Deep tunnelling of CD₃ in 1,1-dichloropropane

The CD₃ group of 1,1-dichloropropane (SMILES CCC(Cl)Cl), with the dihedral H–C–C–C near 180°, turns about its C–C bond. In cm⁻¹, on 2π-periodic functions,

H = −2.7 d²/dφ² + V, V = 879(1 − cos 3φ)/2 − 12(1 − cos 6φ)/2.

V was fitted to MP2/def2-TZVP energies along a relaxed scan, and F = 2.7 comes from the reduced moment of inertia; the rounded numbers define H.

The ground state, of energy E₀, has period 2π/3. The lowest level whose state gains a phase exp(2πi/3) over that angle lies higher by δ. Bound δ without subtracting two energies. All claims are about this model, not about experiment.

Bounds on E₀, δ and the integrals M and R are rounded outwards (lower ones down, upper ones up), but the tabulated q± and ψ± to the nearest. Ratios, percentages and bounds on δ come from the printed numbers.

Put θ = 3φ, let ψ be the ground state, and write M = ∫ψ² dθ and R = ∫ψ⁻² dθ over one period. Write the other state as fψ, with f(θ + 2π) = exp(2πi/3)f(θ). Then δ = min 24.3∫ψ²|f′|²/∫ψ²|f|². Over any period f changes by √3|f|, so by Cauchy–Schwarz 3|f|² ≤ R∫ψ²|f′|², and δ ≥ 72.9/(MR). Since 4·12 < 879, V rises all the way from θ = 0 to π, and ψ falls. Now try f = 1 + (exp(2πi/3) − 1)t, with t(θ) = R⁻¹∫₀^θ ψ⁻². It has |f|² = 1 − 3t(1 − t), and ψ²t ≤ θ/R up to π, so ∫ψ²|f|² ≥ M − 3π²/R and δ ≤ 72.9/(MR − 3π²).

A rough E₀ is enough. With c = cos θ, exp(2.8c) has local energy 236.988 − 371.46c + 202.512c² ≥ 66.6, which is Barta's lower bound. The state cos^10(θ/2) has ⟨c⟩ = 10/11 and energy 24.3·10²/76 + 879/22 − 12·21/(11·12) ≈ 31.97 + 39.95 − 1.91. So 66.6 ≤ E₀ ≤ 70.1.

Start at the barrier top with ψ = 1, ψ′ = 0, and follow ψ″ = qψ, q = (V − E₀)/24.3, into the well. By Sturm's comparison a larger q makes ψ larger. On 4 steps of 45°, use q₊ = (max V − 66.6)/24.3 or q₋ = (min V − 70.1)/24.3, with values of ψ± at each step's end:

θ | V | q₋ | q₊ | ψ₋ | ψ₊
180° to 135° | 879.0 to 744.3 | 27.74 | 33.43 | 31.3 | 46.9
135° to 90° | 744.3 to 427.5 | 14.71 | 27.89 | 755 | 3110
90° to 45° | 427.5 to 122.7 | 2.166 | 14.85 | 4130 | 76000
45° to 0° | 122.7 to 0.0 | −2.885 | 2.310 | held | 426000

The first entries are cosh(5.267π/4) and cosh(5.782π/4). ψ₋ is held constant from the step on which it would turn down, since the true ψ keeps rising. Integrating exactly, M ≤ 2∫ψ₊² ≤ 9.64×10¹⁰ and R ≤ 2∫ψ₋⁻² ≤ 0.380, which already proves δ ≥ 1.99×10⁻⁹ cm⁻¹. The table refines the steps, and its starred rows use 69.748 ≤ E₀ ≤ 69.749, from 13 plane waves and a Schur complement.

steps | M | R | δ | upper/lower | time
4 | [3.60×10⁷, 9.64×10¹⁰] | [0.345, 0.380] | [1.99×10⁻⁹, 5.87×10⁻⁶] | 2900 | 1 ms
20 | [1.38×10⁹, 7.08×10⁹] | [0.3462, 0.3488] | [2.95×10⁻⁸, 1.53×10⁻⁷] | 5.2 | 2 ms
100 | [2.58×10⁹, 3.91×10⁹] | [0.3465, 0.3476] | [5.36×10⁻⁸, 8.16×10⁻⁸] | 1.52 | 8 ms
500 | [2.91×10⁹, 3.47×10⁹] | [0.34662, 0.34744] | [6.04×10⁻⁸, 7.23×10⁻⁸] | 1.20 | 40 ms
2500 | [2.99×10⁹, 3.39×10⁹] | [0.34664, 0.34741] | [6.18×10⁻⁸, 7.04×10⁻⁸] | 1.14 | 200 ms
2500* | [3.024×10⁹, 3.062×10⁹] | [0.347320, 0.347332] | [6.854×10⁻⁸, 6.941×10⁻⁸] | 1.013 | 200 ms
20000* | [3.0407×10⁹, 3.0455×10⁹] | [0.3473254, 0.3473271] | [6.891×10⁻⁸, 6.903×10⁻⁸] | 1.0017 | 1.4 s

At 2500 steps the rough E₀ accounts for 90% of ln(upper/lower). In the end E₀ is known to 0.001 cm⁻¹ and δ to 1.2×10⁻¹⁰, or 0.17% of itself; subtraction would need both levels to 12 digits (uncertified, it gives 6.8971×10⁻⁸). Half a tunnelling period of the CD₃ group in 1,1-dichloropropane is about 0.00024 s. Mathieu's deep-well formula 145.8·√(2/π)·s^(3/4)·exp(−4√s), with s = 879/24.3 ≈ 36.1728 and the term −12(1 − cos 6φ)/2 ignored, gives 6.12×10⁻⁸, or 0.888 times the lower bound.

Gaps and ratios use the printed bounds unless stated. Intermediate decimals and uncertified values are each rounded from full precision. The final bounds are the row with 20000 steps, and the worked staircase is the first row.